Weighted clusters for the spin-1 bilinear-biquadratic model on the bond-decorated diamond lattice, J = −1, b = 1.5

Spins 1 sit on the infinite diamond lattice with an extra site on every bond. Its 3D cell has six sites (A1, A2, B1 to B4), and B4(1,0,0) is B4 shifted by (1,0,0) cells. Each cell's eight bonds are equivalent, with J = −1: A1–B1, A1–B2, A1–B3, A1–B4(1,0,0), A2–B1, A2–B2(0,−1,0), A2–B3(0,0,1), A2–B4.
H = Σ J [Sᵢ·Sⱼ + b (Sᵢ·Sⱼ)²] counts each bond once, with b = 1.5 and ħ = 1. Bound the ground-state energy per site, e.

Bounds are rounded outwards (lower ones down, upper ones up), and a tiny safety margin can shift even round values. Unless stated otherwise, gaps and percentages come from the printed numbers.

Let c be the mean of ⟨S·S⟩ over the bonds and q that of ⟨(S·S)²⟩ over the bonds. Then e = −(4/3)c − 2q. One bond has S·S = −2, −1, 1 at total spin 0, 1, 2, with levels −4, −0.5, −2.5. Term by term, e ≥ −(4/3) × 4 > −5.3334.

Any state bounds e from above. These repeat a unit along the given cell vectors, perhaps with commuting or disjoint gates on top, so that interval arithmetic can evaluate them on the infinite lattice.
optimized unit | repeated by | e ≤
six unentangled spins | (1,0,0) (0,1,0) (0,0,1) | −4 + 10⁻⁶
one 10-site and one 8-site cluster | (1,1,3) (1,0,0) (0,1,0) | −4.0888
two 9-site clusters joined by six 3-site gates | (1,0,0) (1,−1,1) (0,1,2) | −4.1290

For Anderson's cluster bound, spread one cell's total couplings, −8 for c and −12 for q, over the matching terms in a cluster, to make an operator W. Averaged over its symmetry copies, ⟨W⟩ = 6e in the ground state, so e ≥ λ/6 for its lowest eigenvalue λ. The weights can be tuned, and other terms added with weights that cancel over equivalent places, since neither changes that average. These are five of 9 clusters tried with tuned weights, each the best trade-off of bound and simplicity in its size range:
I, A1 with three of its four neighbours: A1, B2, B3, B4(1,0,0)
II, A1 with its four neighbours: A1, B1, B2, B3, B4(1,0,0)
III, A1 with its four neighbours and one further site: A1, B1, A2, B2, B3, B4(1,0,0)
IV, A1 with its four neighbours and three further sites: A1, B1, B2, B3, B4(1,0,0), A2(1,0,0), A2(0,1,0), A2(0,0,−1)
V, B1 with its two neighbours and six further sites: B1, A1, A2, B2, B3, B4, B2(0,−1,0), B3(0,0,1), B4(1,0,0)

The table has certified lower bounds on e, with the number of free weights in brackets. The gap is from a row's best bound to the best trial state's energy, relative to 1.4623, that state's depth below the infinite-temperature energy −8/3.
cluster | sites | bonds | equal weights | tuned weights | added pair terms | added four-site terms | gap | seconds
I | 4 | 3 | −4.4445 | none free | none free | none free | 22% | <0.1
II | 5 | 4 | −4.2910 | none free | none free | none free | 11% | <0.1
III | 6 | 5 | −4.3762 | −4.2910 (4) | −4.2910 (6) | −4.2910 (8) | 11% | 0.3
IV | 8 | 7 | −4.4307 | −4.2497 (4) | −4.2367 (8) | −4.2363 (25) | 7.3% | 4
V | 9 | 8 | −4.2523 | −4.2226 (2) | −4.2119 (4) | not run | 5.7% | 1
On V, tuned weights close 24% of the gap from −4.2523 and added pair terms 8.7%.

Number the sites of V from 1 to 9. Each row's terms share its weight evenly.
for | terms | equal weight | mean in a ground state of that W | tuned weight
c | 1–2, 1–3 | −2 | −0.315 | −6.7
c | 2–4, 2–5, 2–9, 3–6, 3–7, 3–8 | −6 | −0.503 | −1.3
q | 1–2, 1–3 | −3 | 2.236 | −7.9
q | 2–4, 2–5, 2–9, 3–6, 3–7, 3–8 | −9 | 2.495 | −4.1
Equal weights let q be 2.236 on 1–2 but 2.495 on the equivalent 2–4. Tuning gives these two terms the weights −4.0 and −0.68, and both means become 2.395 in a mixture of the tuned W's lowest states. For total Sᶻ = 0, 1, 2, 3, 4, W's lowest levels are −25.3354, −25.3354, −25.0909, −25.0909, −24.5217, and no other sector goes below the least of them. With these rounded weights, interval Cholesky factorization proves W ≥ −25.3355, so e ≥ −4.2226.

That optimum still tells apart operators that the lattice makes equivalent. Added terms equalize the sets (a) and (b) in turn.
set | added terms | mean just before its turn | weight
(a) | (S·S)² on 1–4, 1–5, 1–6, 1–7, 1–8, 1–9 | 2.161 | −3.57
(a) | (S·S)² on 4–5, 4–9, 5–9, 6–7, 6–8, 7–8 | 2.229 | 3.57
(b) | S·S on 1–4, 1–5, 1–6, 1–7, 1–8, 1–9 | −0.190 | −2.95
(b) | S·S on 4–5, 4–9, 5–9, 6–7, 6–8, 7–8 | −0.166 | 2.95
The four earlier weights are now −3.03, −4.97, −4.69, −7.31. With this rounding, W ≥ −25.2724, so e ≥ −4.2121, a gain of 0.0105. With unrounded weights, the two steps bring 22% and 78% of the gain. The table's −4.2119 comes from a separate certificate, with the weights tuned to seven decimals.

The best lower bound is the table's entry for V with added pair terms, whose certificate isn't printed. So −4.2119 ≤ e ≤ −4.1290, which is 0.1290 to 0.2119 below the unentangled state's −4. Diagonalizing 12 sites with periods (1,0,0) (1,−1,1) (0,1,1) gives an uncertified −4.2098.
uncertified mean | optimum of cluster V | best trial state | difference × coefficient in e
c | −0.4064 | −0.3522 | −0.0723
q | 2.3769 | 2.2994 | 0.1550
The last column adds up to 0.0827, which differs from cluster V's gap of 0.0829 owing to rounding.

Retuning cluster IV, without added terms, at other values of b gives these bounds, beside its uncertified means:
b | e ≥ | c | q
0 | −1.3334 | 1.00 | 1.00
0.5 | −2.0001 | 1.00 | 1.00
1 | −2.6667 | 0.21 | 1.79
2 | −5.8813 | −0.51 | 2.46
2.5 | −7.5269 | −0.54 | 2.47
3.5 | −10.8323 | −0.57 | 2.48
Used as a trial state at another b, the original ground state has energy e + (−(4/3)q)(b − 1.5), which can't be below that row's bound. Since e ≤ −4.1290, b = 3.5 gives q ≤ (−10.8323 + 4.1290)/(−8/3) ≤ 2.514 and b = 1 gives q ≥ (−2.6667 + 4.1290)/(2/3) ≥ 2.193.